Moment hierarchy for the spin-1/2 Heisenberg model on a 4/9-depleted simple cubic lattice, J = (1, 1, 1, 1)

Spins 1/2 sit on an infinite simple cubic lattice with 4/9 of its sites removed. Its 3D cell has five sites (A1, A2, B1, B2, C), and B1(−1,0,0) is B1 shifted by (−1,0,0) cells. Each cell's nine bonds form four symmetry classes:
class 1, J₁ = 1: A1–B1, A1–B1(−1,0,0), A2–B2, A2–B2(−1,0,0) (making chains)
class 2, J₂ = 1: B1–B2, B1–B2(−1,0,0) (making chains)
class 3, J₃ = 1: A1–C(0,−1,−1), A2–C (making three-site paths)
class 4, J₄ = 1: A1–A2(0,−1,0) (making dimers)
H = Σ J Sᵢ·Sⱼ counts each bond once, with ħ = 1. Bound the ground-state energy per site, e.

Bounds and proved ranges are rounded outwards (lower ends down, upper ends up), and a tiny safety margin can shift even round values. Gaps and percentages come from the printed numbers.

Let c₁, c₂, c₃, c₄ be the means of ⟨S·S⟩ over each class. Then e = 0.8 c₁ + 0.4 c₂ + 0.4 c₃ + 0.2 c₄. Squares give a first bound. Their four-spin terms cancel by S×S = iS, and an unbonded pair is given its extreme S·S.
Let S be A1's spin, and L₁ the sum over B1, B1(−1,0,0), L₃ the spin of C(0,−1,−1) and L₄ the spin of A2(0,−1,0). For U = −2.22 S − 0.33 L₁ − 0.5 L₃ − 0.27 L₄ + iS×(0.66 L₁ + L₃ + 0.55 L₄) and V = 1.11 + S·(0.66 L₁ + L₃ + 0.55 L₄),
  0 ≤ U†·U + V² = 4.9284 + 4.9896 S·L₁ + 6.88 S·L₃ + 4.2623 S·L₄ + 0.4356 L₁² + 1.32 L₁·L₃ + 0.7227 L₁·L₄ + L₃² + 1.095 L₃·L₄ + 0.299775 L₄².
On average S·L₁ = 2c₁, S·L₃ = c₃, S·L₄ = c₄, L₁² ≤ 2, L₁·L₃ ≤ 0.5, L₁·L₄ ≤ 0.5, L₃² = 0.75, L₃·L₄ ≤ 0.25 and L₄² = 0.75, so 9.9792 c₁ + 6.88 c₃ + 4.2623 c₄ ≥ −10329/1280.
Let S be B1's spin, and L₁ the sum over A1, A1(1,0,0) and L₂ the sum over B2, B2(−1,0,0). For U = −2.7 S − 0.39 L₁ − 0.5 L₂ + iS×(0.79 L₁ + L₂) and V = 1.35 + S·(0.79 L₁ + L₂),
  0 ≤ U†·U + V² = 7.29 + 7.2647 S·L₁ + 8.8 S·L₂ + 0.620175 L₁² + 1.575 L₁·L₂ + L₂².
On average S·L₁ = 2c₁, S·L₂ = 2c₂, L₁² ≤ 2, L₁·L₂ ≤ 1 and L₂² ≤ 2, so 14.5294 c₁ + 17.6 c₂ ≥ −12.10535.
Let S be C's spin, and L₃ the sum over A1(0,1,1), A2. For U = −2S − 0.5 L₃ + iS×L₃ and V = 1 + S·L₃,
  0 ≤ U†·U + V² = 4 + 6S·L₃ + L₃².
On average S·L₃ = 2c₃ and L₃² ≤ 2, so 12c₃ ≥ −6.
Multiplying by 0.04708, 1/44 and 0.006343 and adding gives e ≥ −0.6931 + R, with the remainder R = −0.00004 c₁ − 0.00003 c₃ − 0.00067 c₄ (rounded away from zero). Since c₁ ≤ 1/4, c₃ ≤ 1/4 and c₄ ≤ 1/4, R ≥ −0.00019. So e ≥ −0.6933.

Any state bounds e from above. These repeat a unit along the given cell vectors, perhaps with commuting or disjoint gates on top, so that interval arithmetic can evaluate them on the infinite lattice.
optimized unit | repeated by | e ≤
ten unentangled spins | (1,0,0) (1,−1,−2) (0,1,0) | −0.45 + 10⁻⁶
ten spins with 18 commuting gates exp(−iθSᶻSᶻ), one a bond, in local axes | (1,0,0) (1,−1,−2) (0,1,0) | −0.5871
one 10-site cluster | (1,0,0) (1,−1,−2) (0,1,0) | −0.5324
one 10-site cluster joined by two 4-site gates | (1,0,0) (1,−1,−2) (0,1,0) | −0.5808

The matrix ⟨P†Q⟩ over any list of operators is positive semidefinite in every state. A ground state averaged over symmetries keeps its energy, so entries can be equated under translations and 4 point operations, and many vanish or coincide by spin symmetries and time reversal. Optimizing over the remaining entries, or moments, is a semidefinite program, whose dual certificate is verified in interval arithmetic. Lists are centred on A1, B1 and C, with 1 included, and reach is the sum of an operator's sites' distances from the centre, in bonds. For example, with A1, B1, C(0,−1,−1) as sites 0 to 2, the matrix's real part, summed over components, includes
P \ Q | S₀ | S₁ | S₂ | iS₀×S₁ | iS₀×S₂
S₀ | 3/4 | c₁ | c₃ | −c₁ | −c₃
S₁ | c₁ | 3/4 | ⟨S₁·S₂⟩ | c₁ | 0
S₂ | c₃ | ⟨S₁·S₂⟩ | 3/4 | 0 | c₃
iS₀×S₁ | −c₁ | c₁ | 0 | 3/8 − (1/2)c₁ | (1/2)⟨S₁·S₂⟩
iS₀×S₂ | −c₃ | 0 | c₃ | (1/2)⟨S₁·S₂⟩ | 3/8 − (1/2)c₃

rung | operators added (how many at each centre) | moments | e ≥ | relative gap to −0.5871 | uncertified c₁, c₂, c₃, c₄ | seconds
1 | Sᵢ to reach 1 (5+5+3) | 12 | −1.3501 | 130% | −0.750, −0.750, −0.750, −0.750 | <0.1
2 | Sᵢ to reach 3 (31+31+25) | 151 | −1.3501 | 130% | −0.750, −0.750, −0.750, −0.750 | <0.1
3 | Sᵢ·Sⱼ on bonds to reach 3 (14+16+8) | 209 | −0.9074 | 55% | −0.479, −0.518, −0.565, −0.453 | <0.1
4 | Sᵢ×Sⱼ on bonds to reach 3 (14+16+8) | 324 | −0.6572 | 12% | −0.337, −0.368, −0.445, −0.311 | 0.2
5 | rank-2 SᵢSⱼ on bonds to reach 3 (14+16+8) | 324 | −0.6572 | 12% | −0.337, −0.368, −0.445, −0.311 | 0.1
6 | products of spins two steps apart to reach 2 (45+45+21) | 697 | −0.6454 | 9.9% | −0.328, −0.366, −0.443, −0.295 | 0.4
7 | three-spin products to reach 3 (64+72+28) | 1194 | −0.6408 | 9.1% | −0.329, −0.363, −0.431, −0.302 | 1
8 | Sᵢ to reach 4 (62+60+51); Sᵢ×Sⱼ on bonds to reach 7 (78+74+68) | 4255 | −0.6311 | 7.5% | −0.326, −0.357, −0.422, −0.295 | 47
Rank 2 is the symmetric traceless part of the tensor product, and pairs two steps apart get all three products. Three-spin products live on connected triples, as Sᵢ(Sⱼ·Sₖ) and Sᵢ·(Sⱼ×Sₖ). The levels of a two-arm star require c₃ + c₄ ≥ −1, but rungs 1, 2 and 3 have −1.500, −1.500 and −1.018. Rung 4 has −0.756.

Starting from rung 7's −0.6408, each group of operators is either dropped or extended by one shell, and the extensions' gains were used to choose rung 8:
operators | e ≥ if dropped | next reach (how many) | moments | e ≥ if extended
Sᵢ | −0.6463 | 4 (62+60+51) | 2185 | −0.6381
Sᵢ·Sⱼ on bonds | −0.6408 | 5 (38+36+26) | 1550 | −0.6407
Sᵢ×Sⱼ on bonds | −0.6481 | 5 (38+36+26) | 1902 | −0.6362
rank-2 SᵢSⱼ on bonds | −0.6408 | 5 (38+36+26) | 2258 | −0.6408
products of spins two steps apart | −0.6432 | 4 (141+156+87) | 3070 | −0.6361
three-spin products | −0.6454 | 4 (68+84+28) | 1431 | −0.6406
Dropping Sᵢ×Sⱼ on bonds costs most, 0.0073 or 14% of that rung's gap. Adding Sᵢ·Sⱼ on bonds gained 0.4427 at first, but none of that is lost by dropping them now.

Rung 8 raises the −0.6933 worked out above to −0.6311, with a separate certificate that isn't printed. So −0.6311 ≤ e ≤ −0.5871, which is 0.1371 to 0.1811 below the unentangled state's −0.45. Quantum Monte Carlo on 1200 sites at temperature 1/40 gives an uncertified −0.6079 ± 0.0001, 53% of the way from the lower bound to the upper. Minimizing and maximizing a mean under rung 7 and e ≤ −0.5871 bounds it too.
symmetry-averaged mean | rung 8, uncertified | best trial state | proved range
c₁ | −0.326 | −0.308 | −0.424 to −0.172
c₂ | −0.357 | −0.322 | −0.448 to −0.178
c₃ | −0.422 | −0.381 | not run
c₄ | −0.295 | −0.295 | −0.560 to 0.067
S·S on A1–A1(1,0,0) (2 steps) | 0.174 | not run | ≥ −0.106
S·S on A1–B2(−1,0,0) (2 steps) | 0.204 | not run | ≥ 0.006
S·S on A1–B1(0,−1,0) (3 steps) | −0.164 | not run | ≥ −0.408
S·S on A1–A2(1,−1,0) (3 steps) | −0.159 | not run | not run
S·S on A1–C (4 steps) | 0.168 | not run | not run

At other values of J₂, rung 7 and a state with commuting gates, its repeating unit and angles chosen afresh for each row, give these bounds, beside the rung's uncertified means:
J₂ | e ≥ | e ≤ | relative gap | c₁ | c₂ | c₃ | c₄ | S·S on A1–A1(1,0,0)
0.25 | −0.5411 | −0.5020 | 7.8% | −0.37 | −0.29 | −0.40 | −0.27 | 0.19
0.5 | −0.5719 | −0.5273 | 8.5% | −0.36 | −0.32 | −0.41 | −0.28 | 0.19
0.75 | −0.6054 | −0.5559 | 8.9% | −0.34 | −0.35 | −0.42 | −0.29 | 0.19
1.25 | −0.6778 | −0.6202 | 9.3% | −0.32 | −0.38 | −0.44 | −0.31 | 0.19
1.5 | −0.7159 | −0.6547 | 9.3% | −0.30 | −0.39 | −0.44 | −0.32 | 0.18
2 | −0.7948 | −0.7266 | 9.4% | −0.28 | −0.40 | −0.45 | −0.34 | 0.18